Seven quantum particles joined as a network of 10 bonds: bounds from springs

Seven distinguishable particles of mass 1 move in the three-dimensional continuum at zero total momentum. They are bonded along 12, 14, 15, 23, 24, 25, 36, 37, 45, 67, and H = Σpᵢ²/2mᵢ + Σ_bonds v(r), with ħ = 1. Bound the ground-state energy E for v = ln r and v = r⁴.

Bounds are rounded outwards (lower ones down, upper ones up), and the constants in their formulas in the safe direction; error margins can move even an exact value by one in its last digit. Percentages come from the printed numbers.

If the kinetic energy is at least Σap², with each p conjugate to its bond, then E is at least the sum of the lowest levels e(a) of ap² + v. The naive split divides each particle's 1/2m equally among its bonds. Any springs kr²/2 on the bonds give a split that wastes nothing: if their ground state has ⟨r²⟩ = (3/2)D on a bond, then a = kD²/2 and p = Σₗ⟨rₗ·r⟩pₗ/⟨r²⟩ (optimized Hall–Post). In the tables D, a and e are rounded down in turn, and sums count each bond of a row. For k = 1 the normal modes' z = ω² solve (z − 3)(z − 4)²(z³ − 9z² + 21z − 7) = 0, and are 0.398, 3, 3.34, 4, 4, 5.26, so Σω = ΣD ≈ 10.48.
bonds | naive a | D | a
12, 24, 25 | 1/6 + 1/8 = 7/24 | 0.97152 | 0.47192
14, 15, 45 | 1/6 + 1/6 = 1/3 | 0.99999 | 0.49999
23 | 1/8 + 1/6 = 7/24 | 1.18628 | 0.70363
36, 37 | 1/6 + 1/4 = 5/12 | 1.11450 | 0.62105
67 | 1/4 + 1/4 = 1/2 | 1.15470 | 0.66666

For v = ln r, scaling gives e(a) ≥ 1.04433 + (ln a)/2. The best springs obey k ∝ 1/D, solved by iteration (0.06 s) and rounded.
bond | naive e | e at k = 1 | tuned k | D | a | e
12 (×3) | 0.4282 | 0.66885 | 1 | 0.98127 | 0.48144 | 0.67884
14 (×3) | 0.4950 | 0.69774 | 0.97 | 1.01144 | 0.49616 | 0.69390
23 | 0.4282 | 0.86857 | 0.71 | 1.38111 | 0.67715 | 0.84939
36 (×2) | 0.6065 | 0.80615 | 0.77 | 1.27770 | 0.62851 | 0.81212
67 | 0.6977 | 0.84159 | 0.73 | 1.33929 | 0.65469 | 0.83253
Summing over bonds gives E ≥ 5.1085 (naive), 7.42223 (k = 1) and 7.42438 (tuned k). Parabolas α + 0.462 kr²/2 that touch v lie above it, so envelope theory gives Σα + (3/2)Σω ≤ −0.5033 + 14.7197 × √0.462, and E ≤ 9.5018. A Gaussian with variances sD has ⟨H⟩ ≤ 3.6800/s + 5 ln s + 4.1895, so E ≤ 7.6569 at s = 0.736. Write it as exp(−ρ²/4s). Any function of this hyperradius ρ sees at most −0.81778∇² + 10 ln ρ − 9.9794 in 18 dimensions, the operator that reproduces those terms, so E ≤ 7.6109.
Thus 7.42438 ≤ E ≤ 7.6109. Relative to ⟨T⟩ = 5, the three splits fall short by 50%, 3.8% and 3.7%, and the envelope misses by 38%. Tuning the springs closes 1% of the gap left at k = 1.

For v = r⁴, scaling gives e(a) ≥ 3.79967 a^(2/3). The best springs obey k ∝ D, solved by iteration (0.06 s) and rounded.
bond | naive e | e at k = 1 | tuned k | D | a | e
12 (×3) | 1.671 | 2.3031 | 0.87 | 1.03566 | 0.46657 | 2.2857
14 (×3) | 1.826 | 2.3936 | 0.89 | 1.06298 | 0.50281 | 2.4026
23 | 1.671 | 3.0059 | 1 | 1.19623 | 0.71548 | 3.0395
36 (×2) | 2.119 | 2.7658 | 0.95 | 1.13926 | 0.61650 | 2.7523
67 | 2.393 | 2.8996 | 0.98 | 1.17242 | 0.67353 | 2.9195
Summing over bonds gives E ≥ 18.793 (naive), 25.5272 (k = 1) and 25.5285 (tuned k). Parabolas α + 3.72 kr²/2 that touch v lie below it, so envelope theory gives Σα + (3/2)Σω ≥ −7.276 + 15.076 × √3.72, and E ≥ 21.801. A Gaussian with variances sD has ⟨H⟩ ≤ 3.7692/s + 180.14 s², so E ≤ 25.851 at s = 0.219. Functions of its hyperradius see at most −0.83760∇² + 0.50039 ρ⁴ in 18 dimensions, so E ≤ 25.766.
Thus 25.5285 ≤ E ≤ 25.766. Relative to the best upper bound, the three splits fall short by 27%, 0.93% and 0.92%, and the envelope misses by 15%. Tuning the springs closes under 1% of the gap left at k = 1.